Choosing moments to bound the energy of an acyclic C₁₄H₁₆ non-Kekulé diradical in the Hubbard model

The molecule is C₁₄H₁₆, with the SMILES [CH2]C(=C)C([CH2])=C(C=C)C=C(C=C)C=C. Its 14 carbons, numbered in that order, have one π orbital each, and the 13 bonds are 1–2–3, 4–5, 6–7–8, 9–10–11–12, 13–14, 2–4, 4–6, 6–9 and 10–13. The Hamiltonian is H = −t Σ hᵢⱼ + U Σ nᵢ↑nᵢ↓, where hᵢⱼ = Σσ (c†ᵢσ cⱼσ + h.c.) hops along a bond. Here t = 1 and U = 4, so energies are in units of t.

E₀ is the lowest energy of this finite lattice model with 14 π electrons. Which of 11 families of constraints raise a lower bound on it most?

Bounds are rounded outwards (lower ones down, upper ones up), and in the table of candidates, shares between 1.5% and 2% are rounded down. Unless stated otherwise, gaps and percentages come from the printed numbers.

The Hückel levels are ±2.242, ±1.905, ±1.484, ±1, ±0.857, ±0.637 and 0 (twice), so 14 free electrons leave an open shell, with two in the two orbitals at 0, at a total of −16.25. With the interaction, the best determinant found, which breaks spin symmetry with |n↑ − n↓| up to 0.89, gives E₀ ≤ −6.016, and a matrix-product state of bond dimension 200 gives E₀ ≤ −7.409. Their difference, 1.393, serves as the correlation energy.

A ground state makes the matrix ⟨A†B⟩ positive semidefinite for A, B in any list of operators, and has ⟨A†(Σnᵢ − 14)⟩ = 0, so the least ⟨H⟩ under these conditions is a lower bound. The first list has 1, cᵢσ, nᵢ, nᵢ↑nᵢ↓, cᵢ↑cᵢ↓, the spins Sᵢ and their adjoints. Averaging over spin rotations, particle–hole conjugation and the four permutations of the atoms that preserve H leaves 278 unknown moments, and the bound is −16.252, which up to rounding is no better than dropping the interaction. No state has the optimal moments found. They make atom 2 empty, single and double with probabilities p₀ = 0.000, p₁ = 1.000 and p₂ = 0.000, for which Cauchy–Schwarz limits √(⟨h₁₂⟩² + ⟨h₂₃⟩² + ⟨h₂₄⟩²) to √(8p₁)(√p₀ + √p₂) = 0.00, yet they have √(1.321² + 1.321² + 0.704²) = 2.00.

At atom 2 the equations of motion are
  [c₂↑, H] = −c₁↑ − c₃↑ − c₄↑ + 4n₂↓c₂↑,
  [n₂↓c₂↑, H] = 4n₂↓c₂↑ − (n₂↓c₁↑ − S⁻₂c₁↓ + c†₁↓c₂↑c₂↓) − (n₂↓c₃↑ − S⁻₂c₃↓ + c†₃↓c₂↑c₂↓) − (n₂↓c₄↑ − S⁻₂c₄↓ + c†₄↓c₂↑c₂↓).
They suggest some of these 11 candidates, each taken together with adjoints, spin-rotated images and i ↔ j:
- Hubbard operators: nᵢ↓cᵢ↑ on the 14 atoms
- bond hops: c†ᵢσ cⱼσ′ on the 13 bonds
- spin-dressed electrons: Sᶻᵢcⱼ↑ + S⁻ᵢcⱼ↓ on the 13 bonds
- charge-dressed electrons: nᵢcⱼ↑ on the 13 bonds
- pair-dressed holes: c†ⱼ↓cᵢ↑cᵢ↓ on the 13 bonds
- exchange operators: Sᵢ·Sⱼ on the 13 bonds
- distant spin dressings: Sᶻᵢcₖ↑ + S⁻ᵢcₖ↓ on the 16 pairs i, k two bonds apart
- distant pair dressings: c†ₖ↓cᵢ↑cᵢ↓ on the 16 pairs i, k two bonds apart
- three-site operators: the spin-½ parts of c†cc, one factor per atom, on the 16 connected triples
- two-site density matrices: ρ ⪰ 0 on the 13 bonds
- stationarity conditions: ⟨[H, A†B]⟩ = 0, true of any eigenstate, for A and B of the form cᵢ↑ or nᵢ↓cᵢ↑

Each round tries every candidate left. The table gives the share of the remaining gap that it closes, and the best is kept. A row ends when its family is kept, and too large means over 3500 moments. We stop after six rounds. Figures for sets whose bounds aren't printed use unrounded values.

candidate | round 1 | round 2 | round 3 | round 4 | round 5 | round 6
Hubbard operators | 86%
bond hops | 86% | 11% | 19% | 1% | 1.5% | 1%
spin-dressed electrons | 0% | 56%
charge-dressed electrons | 68% | 17% | 3% | 5%
pair-dressed holes | 57% | 8% | 1.5% | 3% | 20%
exchange operators | 0% | 0% | 0% | 0% | 0% | 0%
distant spin dressings | 0% | 31% | 51%
distant pair dressings | 0% | 2% | 1% | 1.5% | 5% | too large
three-site operators | 0% | 14% | 48% | too large | too large | too large
two-site density matrices | 44% | 0% | 0.1% | 1% | 3% | 0.1%
stationarity conditions | 0% | 0% | 1% | 0.2% | 0.4% | 9%

round | added | moments | largest block | seconds for the kept set | E₀ ≥ | gap/correlation energy
1 | Hubbard operators | 362 | 22 | 0.1 | −8.627 | 87%
2 | spin-dressed electrons | 636 | 42 | 0.3 | −7.948 | 39%
3 | distant spin dressings | 1202 | 66 | 1.2 | −7.675 | 19%
4 | charge-dressed electrons | 1771 | 86 | 4.4 | −7.661 | 18%
5 | pair-dressed holes | 2482 | 106 | 9.0 | −7.611 | 15%
6 | stationarity conditions | 2482 | 106 | 7.6 | −7.593 | 13%

The spin-dressed electrons work together with the Hubbard operators: they raise the bound by under 0.001 in round 1, but by 0.679 in round 2. Once the Hubbard operators are in, the gain from bond hops falls from 7.619 to 0.129. Leaving one family out of the final set multiplies its gap by 4.3 (Hubbard operators), 2.8 (spin-dressed electrons), 1.93 (distant spin dressings), 1.35 (charge-dressed electrons), 1.36 (pair-dressed holes) and 1.10 (stationarity conditions).

Here are some uncertified moments of the optima found, beside the symmetry-averaged trial state's. Spin correlations are left out where the energy needn't fix them yet.

moment | round 1 | round 2 | round 6 | trial state
⟨n₁↑n₁↓⟩ | 0.047 | 0.054 | 0.055 | 0.057
⟨n₂↑n₂↓⟩ | 0.118 | 0.115 | 0.118 | 0.119
⟨n₄↑n₄↓⟩ | 0.107 | 0.113 | 0.116 | 0.119
⟨n₅↑n₅↓⟩ | 0.054 | 0.062 | 0.065 | 0.067
⟨n₆↑n₆↓⟩ | 0.105 | 0.111 | 0.115 | 0.116
⟨n₇↑n₇↓⟩ | 0.095 | 0.097 | 0.098 | 0.100
⟨n₈↑n₈↓⟩ | 0.061 | 0.066 | 0.068 | 0.071
⟨h₁₂⟩ | 1.059 | 1.006 | 0.987 | 0.994
⟨h₂₄⟩ | 0.753 | 0.705 | 0.658 | 0.645
⟨h₄₅⟩ | 1.141 | 1.131 | 1.139 | 1.154
⟨h₄₆⟩ | 0.815 | 0.789 | 0.773 | 0.750
⟨h₆₇⟩ | 0.891 | 0.830 | 0.779 | 0.740
⟨h₆₉⟩ | 0.972 | 0.974 | 0.980 | 0.937
⟨h₇₈⟩ | 1.243 | 1.230 | 1.236 | 1.267
⟨S₁·S₂⟩ | – | −0.386 | −0.349 | −0.349
⟨S₂·S₄⟩ | – | −0.236 | −0.140 | −0.135
⟨S₄·S₅⟩ | – | −0.454 | −0.438 | −0.438
⟨S₄·S₆⟩ | – | −0.266 | −0.204 | −0.183
⟨S₆·S₇⟩ | – | −0.279 | −0.218 | −0.183
⟨S₆·S₉⟩ | – | −0.369 | −0.333 | −0.286

With the multipliers checked in interval arithmetic, the families kept give −7.593 ≤ E₀ ≤ −7.409. For other values of U, here is the bracket with the first list and Hubbard operators, and the share of it that one more family closes. Families that would need 1800 moments or more in the original model are left out.

U | 1 | 2 | 8 | 16
E₀ ≤ | −13.217 | −10.773 | −4.253 | −2.218
E₀ ≥ | −13.582 | −11.507 | −5.537 | −3.094
bond hops | 1% | 6% | 9% | 5%
spin-dressed electrons | 58% | 57% | 57% | 60%
charge-dressed electrons | 16% | 17% | 19% | 17%
pair-dressed holes | 12% | 10% | 5% | 2%
exchange operators | 0% | 0% | 0% | 0%
distant spin dressings | 48% | 41% | 22% | 11%
distant pair dressings | 13% | 7% | 1% | 0.1%
two-site density matrices | 0% | 0% | 0% | 0%
stationarity conditions | 0% | 0% | 0% | 0%